Where Temple's bound loses for ¹Σ⁺, ³Σ⁺, ³Π and ¹Π in BeHe⁴⁺ at R = 0.5 bohr

Two electrons move in the continuum around fixed nuclei: Be and He are a distance R apart, where R = 0.5. In atomic units Ĥ = h₁ + h₂ + 1/r₁₂, with h = −∇²/2 − 4/r_Be − 2/r_He. Energies omit the nuclear repulsion, 8/0.5 = 16. The point group is C∞v, of whose rotations about the z axis only multiples of 45° are used to sort the states. In each of the sectors ¹Σ⁺ (totally symmetric), ³Σ⁺, ³Π (transforming like x) and ¹Π, the levels are E₀ ≤ E₁ ≤ …, with each multiplet counted once. How is a trial function's residual spread over kinetic energy, and what does weighting it gain?

Bounds are rounded outwards (lower ones and ρ down, upper ones up), and gaps and percentages come from the printed numbers. Gaps, w and w·m are rounded up, and shares of ‖r‖² down.

Certified lower bounds on the levels of h include −12.134 (1σ), −5.354 (2σ), −4.114 (1π), −3.633 (3σ), −2.202 (4σ), −2.022 (2π) and −1.886 (3π). Their sums bound the levels of Ĥ, as the repulsion is positive. Bazley's projection, 1/r₁₂ ≥ (Q r₁₂ Q)⁻¹ with Q spanned by the pairs of 44 orbitals, restores part of it:

sector | some low configurations without repulsion | Bazley's E₀ ≥ | Bazley's E₁ ≥
¹Σ⁺ | (1σ)² −24.268, 1σ 2σ −17.488, 1σ 3σ −15.767 | −21.948 | −15.877
³Σ⁺ | 1σ 2σ −17.488, 1σ 3σ −15.767, 1σ 4σ −14.336 | −16.242 | −14.898
³Π | 1σ 1π −16.248, 1σ 2π −14.156, 1σ 3π −14.020 | −15.166 | −13.552
¹Π | 1σ 1π −16.248, 1σ 2π −14.156, 1σ 3π −14.020 | −15.030 | −13.548

For a normalized ψ of K symmetrized correlated Gaussians, λ = ⟨Ĥ⟩ is an upper bound and r = (Ĥ − λ)ψ is the residual. If λ < ρ ≤ E₁, then (Ĥ − E₀)(Ĥ − ρ) ≥ 0, which gives Temple's E₀ ≥ λ − ‖r‖²/(ρ − λ). Even with half its kinetic energy, h is certified to stay above −21. So with T the electrons' kinetic energy and any s > 0, Ĥ + c ≥ (T + s)/2 for c = 42 + s/2. Dividing the product by Ĥ + c discounts the residual's short wavelengths, and gives the weighted bound E₀ ≥ λ − μ(ρ + c)/(ρ − λ) for a certified μ ≥ 2⟨r|(T + s)⁻¹|r⟩. Both norms are rounded up far enough to cover the rounding of λ.

Both norms come from m(t) = ⟨r|exp(−tT)|r⟩, in which kinetic energies above about 1/t are damped: ‖r‖² = m(0), and μ must be at least 2∫exp(−st)m(t)dt over t > 0. That integrand is convex, so trapezoids overestimate it, and any μ ≥ Σ w·m will do. The weight w is exp(−st) times the lengths of the intervals beside t, with 2/s for the unbounded one. Each sector's first table has m for several bases, and that sum for the largest, all rounded up. Its second compares some smaller bases' gaps with their error, estimated by the height δ of their λ above the best one.

¹Σ⁺ has ρ = −15.877, s = 10 and c = 47:

t | m, K = 16 | m, K = 64 | m, K = 256 | w | w·m
0 | 28.5 | 4.51 | 1.10 | 2.00×10⁻⁷ | 2.20×10⁻⁷
2×10⁻⁷ | not computed | not computed | 0.0625 | 1.00×10⁻⁶ | 6.25×10⁻⁸
1×10⁻⁶ | not computed | not computed | 0.00977 | 4.80×10⁻⁶ | 4.69×10⁻⁸
5×10⁻⁶ | not computed | 0.416 | 0.00271 | 1.90×10⁻⁵ | 5.15×10⁻⁸
2×10⁻⁵ | not computed | 0.162 | 0.00113 | 9.50×10⁻⁵ | 1.08×10⁻⁷
0.0001 | 4.52 | 0.0452 | 0.000388 | 0.000480 | 1.87×10⁻⁷
0.0005 | 1.69 | 0.0132 | 0.000124 | 0.00190 | 2.36×10⁻⁷
0.002 | 0.513 | 0.00390 | 3.81×10⁻⁵ | 0.00932 | 3.56×10⁻⁷
0.01 | 0.101 | 0.000655 | 5.94×10⁻⁶ | 0.0435 | 2.59×10⁻⁷
0.05 | 0.0144 | 6.71×10⁻⁵ | 4.65×10⁻⁷ | 0.116 | 5.40×10⁻⁸
0.2 | 0.00183 | 7.70×10⁻⁶ | 3.90×10⁻⁸ | 0.0474 | 1.85×10⁻⁹

The sum is at most 1.59×10⁻⁶. With μ = 1.59×10⁻⁶ and λ = −21.81983527 the gap is 1.59×10⁻⁶·31.123/5.94283527 ≤ 0.00000833, against Temple's 1.10/5.94283527 ≤ 0.186. So E₀ ∈ [−21.81984360, −21.81983527].

K | λ | δ | ‖r‖² | μ | Temple gap/δ | weighted gap/δ
1 | −20.292 | 1.53 | 147 | 2.72 | 22 | 13
2 | −21.331 | 0.489 | 128 | 0.927 | 48 | 11
4 | −21.676 | 0.144 | 86.4 | 0.303 | 103 | 11
8 | −21.775 | 0.0448 | 46.4 | 0.101 | 176 | 12
64 | −21.819778 | 5.73×10⁻⁵ | 4.51 | 0.000166 | 13244 | 15

³Σ⁺ has ρ = −14.898, s = 10 and c = 47:

t | m, K = 16 | m, K = 64 | m, K = 256 | w | w·m
0 | 33.7 | 6.10 | 1.12 | 1.00×10⁻⁶ | 1.12×10⁻⁶
1×10⁻⁶ | not computed | not computed | 0.0437 | 5.00×10⁻⁶ | 2.19×10⁻⁷
5×10⁻⁶ | not computed | 1.66 | 0.0107 | 1.90×10⁻⁵ | 2.04×10⁻⁷
2×10⁻⁵ | not computed | 0.706 | 0.00443 | 9.50×10⁻⁵ | 4.21×10⁻⁷
0.0001 | 11.8 | 0.196 | 0.00181 | 0.000480 | 8.69×10⁻⁷
0.0005 | 4.34 | 0.0457 | 0.000732 | 0.00190 | 1.40×10⁻⁶
0.002 | 1.55 | 0.0139 | 0.000263 | 0.00932 | 2.46×10⁻⁶
0.01 | 0.364 | 0.00296 | 4.82×10⁻⁵ | 0.0435 | 2.10×10⁻⁶
0.05 | 0.0413 | 0.000374 | 4.60×10⁻⁶ | 0.116 | 5.34×10⁻⁷
0.2 | 0.00582 | 5.51×10⁻⁵ | 3.91×10⁻⁷ | 0.0474 | 1.86×10⁻⁸

The sum is at most 9.35×10⁻⁶. With μ = 9.35×10⁻⁶ and λ = −16.228257 the gap is 9.35×10⁻⁶·32.102/1.330257 ≤ 0.000226, against Temple's 1.12/1.330257 ≤ 0.842. So E₀ ∈ [−16.228483, −16.228257].

K | λ | δ | ‖r‖² | μ | Temple gap/δ | weighted gap/δ
2 | −15.184 | 1.04 | 98.1 | 1.14 | 330 | 123
4 | −15.814 | 0.414 | 85.3 | 0.693 | 225 | 59
8 | −16.095 | 0.133 | 59.9 | 0.248 | 376 | 50
16 | −16.203 | 0.0253 | 33.7 | 0.0527 | 1021 | 51

³Π has ρ = −13.552, s = 10 and c = 47 (its Gaussians also reach ³Φ, which Bazley's bound puts above −13.054):

t | m, K = 16 | m, K = 64 | m, K = 256 | w | w·m
0 | 17.5 | 3.32 | 1.10 | 1.00×10⁻⁶ | 1.10×10⁻⁶
1×10⁻⁶ | not computed | not computed | 0.0500 | 5.00×10⁻⁶ | 2.50×10⁻⁷
5×10⁻⁶ | not computed | 0.405 | 0.0142 | 1.90×10⁻⁵ | 2.70×10⁻⁷
2×10⁻⁵ | not computed | 0.149 | 0.00529 | 9.50×10⁻⁵ | 5.03×10⁻⁷
0.0001 | 2.77 | 0.0459 | 0.00209 | 0.000480 | 1.01×10⁻⁶
0.0005 | 0.851 | 0.0170 | 0.000809 | 0.00190 | 1.54×10⁻⁶
0.002 | 0.291 | 0.00694 | 0.000323 | 0.00932 | 3.02×10⁻⁶
0.01 | 0.0773 | 0.00161 | 7.54×10⁻⁵ | 0.0435 | 3.28×10⁻⁶
0.05 | 0.0111 | 0.000172 | 9.21×10⁻⁶ | 0.116 | 1.07×10⁻⁶
0.2 | 0.00141 | 1.86×10⁻⁵ | 1.04×10⁻⁶ | 0.0474 | 4.93×10⁻⁸

The sum is at most 1.21×10⁻⁵. With μ = 1.21×10⁻⁵ and λ = −15.154728 the gap is 1.21×10⁻⁵·33.448/1.602728 ≤ 0.000253, against Temple's 1.10/1.602728 ≤ 0.687. So E₀ ∈ [−15.154981, −15.154728].

K | λ | δ | ‖r‖² | μ | Temple gap/δ | weighted gap/δ
1 | −13.899 | 1.26 | 74.9 | 1.87 | 171 | 143
2 | −14.716 | 0.439 | 73.8 | 0.671 | 144 | 44
4 | −14.968 | 0.187 | 54.3 | 0.315 | 205 | 40
8 | −15.117 | 0.0377 | 32.5 | 0.0635 | 551 | 36

¹Π has ρ = −13.548, s = 10 and c = 47 (its Gaussians also reach ¹Φ, which Bazley's bound puts above −13.054):

t | m, K = 16 | m, K = 64 | m, K = 256 | w | w·m
0 | 18.0 | 2.73 | 1.34 | 1.00×10⁻⁶ | 1.34×10⁻⁶
1×10⁻⁶ | not computed | not computed | 0.112 | 5.00×10⁻⁶ | 5.60×10⁻⁷
5×10⁻⁶ | not computed | 0.259 | 0.0241 | 1.90×10⁻⁵ | 4.58×10⁻⁷
2×10⁻⁵ | not computed | 0.113 | 0.00728 | 9.50×10⁻⁵ | 6.92×10⁻⁷
0.0001 | 2.78 | 0.0447 | 0.00263 | 0.000480 | 1.27×10⁻⁶
0.0005 | 0.823 | 0.0184 | 0.00104 | 0.00190 | 1.98×10⁻⁶
0.002 | 0.330 | 0.00717 | 0.000426 | 0.00932 | 3.98×10⁻⁶
0.01 | 0.101 | 0.00177 | 0.000107 | 0.0435 | 4.66×10⁻⁶
0.05 | 0.0159 | 0.000253 | 1.52×10⁻⁵ | 0.116 | 1.77×10⁻⁶
0.2 | 0.00217 | 3.17×10⁻⁵ | 2.07×10⁻⁶ | 0.0474 | 9.82×10⁻⁸

The sum is at most 1.69×10⁻⁵. With μ = 1.69×10⁻⁵ and λ = −14.996059 the gap is 1.69×10⁻⁵·33.452/1.448059 ≤ 0.000391, against Temple's 1.34/1.448059 ≤ 0.926. So E₀ ∈ [−14.996450, −14.996059].

K | λ | δ | ‖r‖² | μ | Temple gap/δ | weighted gap/δ
1 | −13.722 | 1.27 | 77.9 | 1.93 | 353 | 292
2 | −14.565 | 0.431 | 76.1 | 0.677 | 174 | 52
4 | −14.806 | 0.190 | 54.9 | 0.320 | 230 | 45
8 | −14.957 | 0.0391 | 33.3 | 0.0667 | 604 | 41

At most 2.72 m(t) of ‖r‖² can lie at kinetic energies T < 1/t, so the rest lies higher. That share is shown for the largest basis, using a lower bound on its ‖r‖². The table also gives the factors by which the error and the two norms fall as K grows, and the enclosure's width relative to the ionization energy (the ion's ground energy, from a separate trial function, less this level's upper bound: −12.133 + 21.819 = 9.686 for ¹Σ⁺, −12.133 + 16.228 = 4.095 for ³Σ⁺, −12.133 + 15.154 = 3.021 for ³Π, −12.133 + 14.996 = 2.863 for ¹Π).

sector | share of ‖r‖² | K | δ falls by | μ by | ‖r‖² by | width | seconds for the largest basis
¹Σ⁺ | 1 − 2.72·0.0625/1.08 ≥ 84% at T > 5000000 | 4 → 64 | 2513 | 1825 | 19 | 0.000086% | 37
³Σ⁺ | 1 − 2.72·0.0437/1.11 ≥ 89% at T > 1000000 | 4 → 16 | 16 | 13 | 2.5 | 0.0055% | 34
³Π | 1 − 2.72·0.0500/1.08 ≥ 87% at T > 1000000 | 2 → 8 | 12 | 11 | 2.3 | 0.0084% | 50
¹Π | 1 − 2.72·0.112/1.33 ≥ 77% at T > 1000000 | 2 → 8 | 11 | 10 | 2.3 | 0.014% | 46